Choosing moments to bound the energy of 2,2′-binaphthyl in the Hubbard model

The molecule is C₂₀H₁₄, with the SMILES c1ccc2cc(-c3ccc4ccccc4c3)ccc2c1. Its 20 carbons, numbered in that order, have one π orbital each, and the 23 bonds are 1–2–…–16, 17–18–19–20, 1–20, 4–19, 6–17, 7–16 and 10–15. The Hamiltonian is H = −Σ tᵢⱼhᵢⱼ + U Σ nᵢ↑nᵢ↓, where hᵢⱼ = Σσ (c†ᵢσ cⱼσ + h.c.) hops along a bond. The hopping tᵢⱼ is 0.9 on 6–7, and 1 on the other bonds, with U = 1.5.

E₀ is the lowest energy of this finite lattice model with 20 π electrons. Which of seven families of constraints raise a lower bound on it most cheaply?

Bounds are rounded outwards (lower ones down, upper ones up). Unless stated otherwise, gaps and percentages come from the printed numbers.

The Hückel levels are ±2.398, ±2.272, ±1.855, ±1.516, ±1.333, ±1.282, ±1.124, ±0.869, ±0.661 and ±0.532, so 20 free electrons close a shell below a gap of 1.064, at a total of −27.68. With the interaction, the best determinant found gives E₀ ≤ −20.184, and a matrix-product state of bond dimension 200 gives E₀ ≤ −20.914. Their difference, 0.730, serves as the correlation energy.

A ground state makes the matrix ⟨A†B⟩ positive semidefinite for A, B in any list of operators, and has ⟨A†(Σnᵢ − 20)⟩ = 0, so the least ⟨H⟩ under these conditions is a lower bound. The first list has 1, cᵢσ, nᵢ, nᵢ↑nᵢ↓, cᵢ↑cᵢ↓, the spins Sᵢ and their adjoints. Averaging over spin rotations, particle–hole conjugation and the twofold symmetry of H leaves 465 unknown moments, and the bound is −27.685, which up to rounding is no better than dropping the interaction. No state has the optimal moments found. They make atom 6 empty, single and double with probabilities p₀ = 0.000, p₁ = 1.000 and p₂ = 0.000, for which Cauchy–Schwarz limits √(⟨h₅₆⟩² + ⟨h₆₇⟩² + ⟨h₆,₁₇⟩²) to √(8p₁)(√p₀ + √p₂) = 0.00, yet they have √(1.360² + 0.685² + 1.130²) = 1.90.

At atom 4 the equations of motion are
  [c₄↑, H] = −c₃↑ − c₅↑ − c₁₉↑ + 1.5n₄↓c₄↑,
  [n₄↓c₄↑, H] = 1.5n₄↓c₄↑ − (n₄↓c₃↑ − S⁻₄c₃↓ + c†₃↓c₄↑c₄↓) − (n₄↓c₅↑ − S⁻₄c₅↓ + c†₅↓c₄↑c₄↓) − (n₄↓c₁₉↑ − S⁻₄c₁₉↓ + c†₁₉↓c₄↑c₄↓).
They suggest some of these seven candidates, each taken together with adjoints, spin-rotated images and i ↔ j:
- Hubbard operators: nᵢ↓cᵢ↑ on the 20 atoms
- bond hops: c†ᵢσ cⱼσ′ on the 23 bonds
- spin-dressed electrons: Sᶻᵢcⱼ↑ + S⁻ᵢcⱼ↓ on the 23 bonds
- charge-dressed electrons: nᵢcⱼ↑ on the 23 bonds
- spin-3/2 operators: S⁺ᵢcⱼ↓ on the 23 bonds
- exchange operators: Sᵢ·Sⱼ on the 23 bonds
- two-site density matrices: ρ ⪰ 0 on the 23 bonds

Each round tries every candidate left. The table gives the share of the remaining gap that it closes, and in brackets the moments that it adds. Of those that close at least 2% and a third of the round's largest share, the best per added moment is kept. A row ends when its family is kept. Nothing tried in round 5 reaches 2%, so we stop there. Figures for sets whose bounds aren't printed use unrounded values.

candidate | round 1 | round 2 | round 3 | round 4 | round 5
Hubbard operators | 93% (145)
bond hops | 77% (719) | 0% (719) | 2% (703) | 0% (703) | 1% (687)
spin-dressed electrons | 0% (467) | 53% (662)
charge-dressed electrons | 54% (467) | 23% (662) | 6% (1104) | 6% (1104)
spin-3/2 operators | 0% (292) | 0% (280) | 3% (232)
exchange operators | 0% (339) | 0% (339) | 0% (339) | 0% (339) | 0% (339)
two-site density matrices | 28% (12) | 0% (0) | 0% (0) | 0% (0) | 0% (0)

round | added | moments | largest block | seconds for the kept set | E₀ ≥ | gap/correlation energy
1 | Hubbard operators | 610 | 20 | 0.2 | −21.394 | 66%
2 | spin-dressed electrons | 1272 | 43 | 1.1 | −21.140 | 31%
3 | spin-3/2 operators | 1504 | 43 | 2.6 | −21.134 | 30%
4 | charge-dressed electrons | 2608 | 66 | 14 | −21.121 | 28%

The spin-dressed electrons work together with the Hubbard operators: they raise the bound by under 0.001 in round 1, but by 0.254 in round 2. Once the Hubbard operators are in, the gain from bond hops falls from 5.210 to under 0.001. Leaving one family out of the final set multiplies its gap by 6.6 (Hubbard operators), 1.79 (spin-dressed electrons), 1.03 (spin-3/2 operators) and 1.06 (charge-dressed electrons).

Here are some uncertified moments of the optima found, beside the symmetry-averaged trial state's. Spin correlations are left out where the energy needn't fix them yet.

moment | round 1 | round 2 | round 4 | trial state
⟨n₁↑n₁↓⟩ | 0.173 | 0.187 | 0.188 | 0.199
⟨n₂↑n₂↓⟩ | 0.174 | 0.188 | 0.188 | 0.198
⟨n₃↑n₃↓⟩ | 0.165 | 0.182 | 0.183 | 0.196
⟨n₄↑n₄↓⟩ | 0.187 | 0.201 | 0.202 | 0.212
⟨n₅↑n₅↓⟩ | 0.160 | 0.179 | 0.180 | 0.197
⟨n₆↑n₆↓⟩ | 0.180 | 0.196 | 0.197 | 0.207
⟨n₈↑n₈↓⟩ | 0.171 | 0.185 | 0.186 | 0.198
⟨h₁₂⟩ | 1.188 | 1.180 | 1.180 | 1.168
⟨h₁,₂₀⟩ | 1.353 | 1.377 | 1.377 | 1.404
⟨h₂₃⟩ | 1.358 | 1.382 | 1.382 | 1.408
⟨h₃₄⟩ | 1.075 | 1.077 | 1.079 | 1.071
⟨h₄₅⟩ | 1.099 | 1.100 | 1.102 | 1.091
⟨h₄,₁₉⟩ | 0.993 | 1.008 | 1.003 | 1.029
⟨h₅₆⟩ | 1.260 | 1.292 | 1.292 | 1.329
⟨S₁·S₂⟩ | – | −0.203 | −0.195 | −0.177
⟨S₁·S₂₀⟩ | – | −0.272 | −0.263 | −0.261
⟨S₂·S₃⟩ | – | −0.274 | −0.265 | −0.263
⟨S₃·S₄⟩ | – | −0.167 | −0.160 | −0.145
⟨S₄·S₅⟩ | – | −0.174 | −0.168 | −0.151
⟨S₄·S₁₉⟩ | – | −0.141 | −0.134 | −0.130

With the multipliers checked in interval arithmetic, the families kept give −21.121 ≤ E₀ ≤ −20.914. For other values of U, here is the bracket with the first list and Hubbard operators, and the share of it that one more family closes.

U | 1 | 2 | 4 | 8 | 16
E₀ ≤ | −23.006 | −18.987 | −12.991 | −7.281 | −3.773
E₀ ≥ | −23.236 | −19.770 | −14.914 | −9.634 | −5.411
bond hops | 0% | 0% | 0% | 0% | 0%
spin-dressed electrons | 51% | 54% | 50% | 50% | 54%
charge-dressed electrons | 24% | 22% | 20% | 19% | 16%
spin-3/2 operators | 0% | 0% | 0% | 0% | 0%
exchange operators | 0% | 0% | 0% | 0% | 0%
two-site density matrices | 0% | 0% | 0% | 0% | 0%